Choosing moments to bound the energy of a six-site cluster with nine bonds in the attractive Hubbard model

The six sites have one orbital each, and the nine bonds are 1–2–3–4, 1–3, 1–4, 2–4, 2–6, 3–5 and 3–6. The Hamiltonian is H = −t Σ hᵢⱼ + U Σ nᵢ↑nᵢ↓, where hᵢⱼ = Σσ (c†ᵢσ cⱼσ + h.c.) hops along a bond. Here t = 1 and U = −2, so energies are in units of t.

E₀ is the lowest energy of this finite lattice model with seven electrons. Which of 10 families of constraints raise a lower bound on it most cheaply?

Bounds are rounded outwards (lower ones down, upper ones up). Unless stated otherwise, gaps and percentages come from the printed numbers.

The one-electron levels are −3.404, −0.490, −0.251, 1, 1.283 and 1.862, so seven free electrons leave an open shell, with one in the orbital at 1, at a total of −7.29. With the interaction, the best determinant found gives E₀ ≤ −11.6299, and a Lanczos vector of spin 1/2 over 300 determinants gives E₀ ≤ −11.7965. Their difference, 0.1666, serves as the correlation energy.

A ground state chosen with total Sᶻ = ½ makes the matrix ⟨A†B⟩ positive semidefinite for A, B in any list of operators, and has ⟨A†(Σnᵢ − 7)⟩ = ⟨A†(Sᶻ − ½)⟩ = 0, so the least ⟨H⟩ under these conditions is a lower bound. The first list has 1, cᵢσ, nᵢ, nᵢ↑nᵢ↓, cᵢ↑cᵢ↓, the spins Sᵢ and their adjoints. Averaging over the symmetry (1↔4) leaves 155 unknown moments, and the bound is −13.2893, which up to rounding is the free value plus U for three pairs. No state has the optimal moments found. They make site 3 empty, single and double with probabilities p₀ = 0.600, p₁ = 0.000 and p₂ = 0.400, for which Cauchy–Schwarz limits √(⟨h₁₃⟩² + ⟨h₂₃⟩² + ⟨h₃₄⟩² + ⟨h₃₅⟩² + ⟨h₃₆⟩²) to √(8p₁)(√p₀ + √p₂) = 0.00, yet they have √(0.536² + 0.717² + 0.536² + 1.472² + 0.764²) = 1.96.

At site 1 the equations of motion are
  [c₁↑, H] = −c₂↑ − c₃↑ − c₄↑ − 2n₁↓c₁↑,
  [n₁↓c₁↑, H] = −2n₁↓c₁↑ − (n₁↓c₂↑ − S⁻₁c₂↓ + c†₂↓c₁↑c₁↓) − (n₁↓c₃↑ − S⁻₁c₃↓ + c†₃↓c₁↑c₁↓) − (n₁↓c₄↑ − S⁻₁c₄↓ + c†₄↓c₁↑c₁↓).
They suggest some of these 10 candidates, each taken together with adjoints, spin-rotated images and i ↔ j:
- Hubbard operators: nᵢ↓cᵢ↑ on the 6 sites
- hops: Σσ c†ᵢσ cⱼσ on the 9 bonds
- singlet pairs: cᵢ↑cⱼ↓ − cᵢ↓cⱼ↑ on the 9 bonds
- charge-dressed electrons: nᵢcⱼ↑ on the 9 bonds
- pair-dressed holes: c†ⱼ↓cᵢ↑cᵢ↓ on the 9 bonds
- spin-3/2 operators: S⁺ᵢcⱼ↓ on the 9 bonds
- exchange operators: Sᵢ·Sⱼ on the 9 bonds
- distant spin dressings: Sᶻᵢcₖ↑ + S⁻ᵢcₖ↓ on the 6 pairs i, k two bonds apart
- distant charge dressings: nᵢcₖ↑ on the 6 pairs i, k two bonds apart
- two-site density matrices: ρ ⪰ 0 on the 9 bonds

Each round tries every candidate left. The table gives the share of the remaining gap that it closes, and in brackets the moments that it adds. Of those that close at least 2% and a third of the round's largest share, the best per added moment is kept. A row ends when its family is kept. We stop after six rounds. Figures for sets whose bounds aren't printed use unrounded values.

candidate | round 1 | round 2 | round 3 | round 4 | round 5 | round 6
Hubbard operators | 85% (64)
hops | 42% (142) | 0% (116) | 0.1% (116) | 0.1% (86) | 0.1% (71) | 1% (53)
singlet pairs | 5% (61) | 0% (48) | 2% (48) | 0% (48) | 0.3% (28) | 0% (28)
charge-dressed electrons | 23% (260) | 67% (272) | 56% (272)
pair-dressed holes | 0% (232) | 47% (294) | 40% (294) | 79% (356)
spin-3/2 operators | 7% (420) | 22% (456) | 15% (456) | 32% (559) | 31% (670) | 24% (781)
exchange operators | 0% (86) | 0% (86) | 0% (86) | 0% (86) | 0% (86) | 0% (86)
distant spin dressings | 8% (149) | 11% (175) | 7% (175) | 6% (351) | 12% (486) | 32% (465)
distant charge dressings | 0% (136) | 20% (156) | 10% (156) | 23% (184) | 31% (266)
two-site density matrices | 43% (40) | 33% (0)

round | added | moments | largest block | seconds for the kept set | E₀ ≥ | gap/correlation energy
1 | Hubbard operators | 219 | 14 | 0.07 | −12.0260 | 138%
2 | two-site density matrices | 219 | 14 | 0.2 | −11.9504 | 92%
3 | charge-dressed electrons | 491 | 22 | 0.3 | −11.8638 | 40%
4 | pair-dressed holes | 847 | 35 | 0.9 | −11.8107 | 8.5%
5 | distant charge dressings | 1113 | 39 | 2.2 | −11.8063 | 5.9%
6 | distant spin dressings | 1578 | 47 | 5.5 | −11.8032 | 4.0%

The pair-dressed holes work together with the Hubbard operators: they raise the bound by under 0.001 in round 1, but by 0.109 in round 2. Once the Hubbard operators are in, the gain from two-site density matrices falls from 0.637 to 0.0756. Leaving one family out of the final set multiplies its gap by 8.8 (Hubbard operators), 1.07 (two-site density matrices), 10 (charge-dressed electrons), 6.7 (pair-dressed holes), 1.88 (distant charge dressings) and 1.46 (distant spin dressings).

Here are some uncertified moments of the optima found, beside the symmetry-averaged trial state's.

moment | round 1 | round 2 | round 6 | trial state
⟨n₁⟩ | 1.122 | 1.175 | 1.246 | 1.252
⟨n₂⟩ | 0.847 | 0.747 | 0.562 | 0.545
⟨n₃⟩ | 0.816 | 0.716 | 0.641 | 0.633
⟨n₅⟩ | 1.638 | 1.696 | 1.729 | 1.734
⟨n₆⟩ | 1.455 | 1.490 | 1.577 | 1.584
⟨n₁↑n₁↓⟩ | 0.400 | 0.378 | 0.381 | 0.380
⟨n₂↑n₂↓⟩ | 0.258 | 0.223 | 0.111 | 0.101
⟨n₃↑n₃↓⟩ | 0.232 | 0.192 | 0.136 | 0.132
⟨n₅↑n₅↓⟩ | 0.739 | 0.763 | 0.773 | 0.776
⟨n₆↑n₆↓⟩ | 0.589 | 0.614 | 0.653 | 0.655
⟨h₁₂⟩ | 0.687 | 0.702 | 0.751 | 0.756
⟨h₁₃⟩ | 0.618 | 0.618 | 0.610 | 0.610
⟨h₁₄⟩ | 0.737 | 0.628 | 0.513 | 0.504
⟨h₂₃⟩ | 0.496 | 0.665 | 0.769 | 0.780
⟨h₂₆⟩ | 1.028 | 0.974 | 1.011 | 1.014

The mean occupations per one-electron orbital, each rounded on its own, are:

level | round 1 | round 2 | round 6 | trial state
−3.404 | 1.987 | 1.986 | 1.976 | 1.976
−0.490 | 1.918 | 1.920 | 1.942 | 1.944
−0.251 | 1.886 | 1.912 | 1.938 | 1.941
1.000 | 0.754 | 0.861 | 0.990 | 1.000
1.283 | 0.374 | 0.238 | 0.084 | 0.070
1.862 | 0.082 | 0.083 | 0.071 | 0.069

With the multipliers checked in interval arithmetic, the families kept give −11.8032 ≤ E₀ ≤ −11.7965. For other values of U, here is the bracket with the first list and Hubbard operators, and the share of it that one more family closes.

U | −8 | 1 | 2 | 4 | 8 | 16
E₀ ≤ | −28.037 | −5.346 | −3.633 | −0.760 | 3.946 | 12.353
E₀ ≥ | −28.875 | −5.421 | −3.887 | −1.346 | 3.064 | 11.312
hops | 0% | 0% | 0% | 0% | 0% | 0%
singlet pairs | 0% | 0% | 0% | 0% | 0.1% | 0.3%
charge-dressed electrons | 42% | 53% | 38% | 38% | 45% | 58%
pair-dressed holes | 34% | 35% | 29% | 20% | 12% | 5%
spin-3/2 operators | 20% | 20% | 18% | 9% | 4% | 3%
exchange operators | 0% | 0% | 0% | 0% | 0% | 0%
distant spin dressings | 3% | 28% | 20% | 13% | 12% | 10%
distant charge dressings | 7% | 13% | 8% | 4% | 3% | 3%
two-site density matrices | 30% | 36% | 38% | 41% | 52% | 66%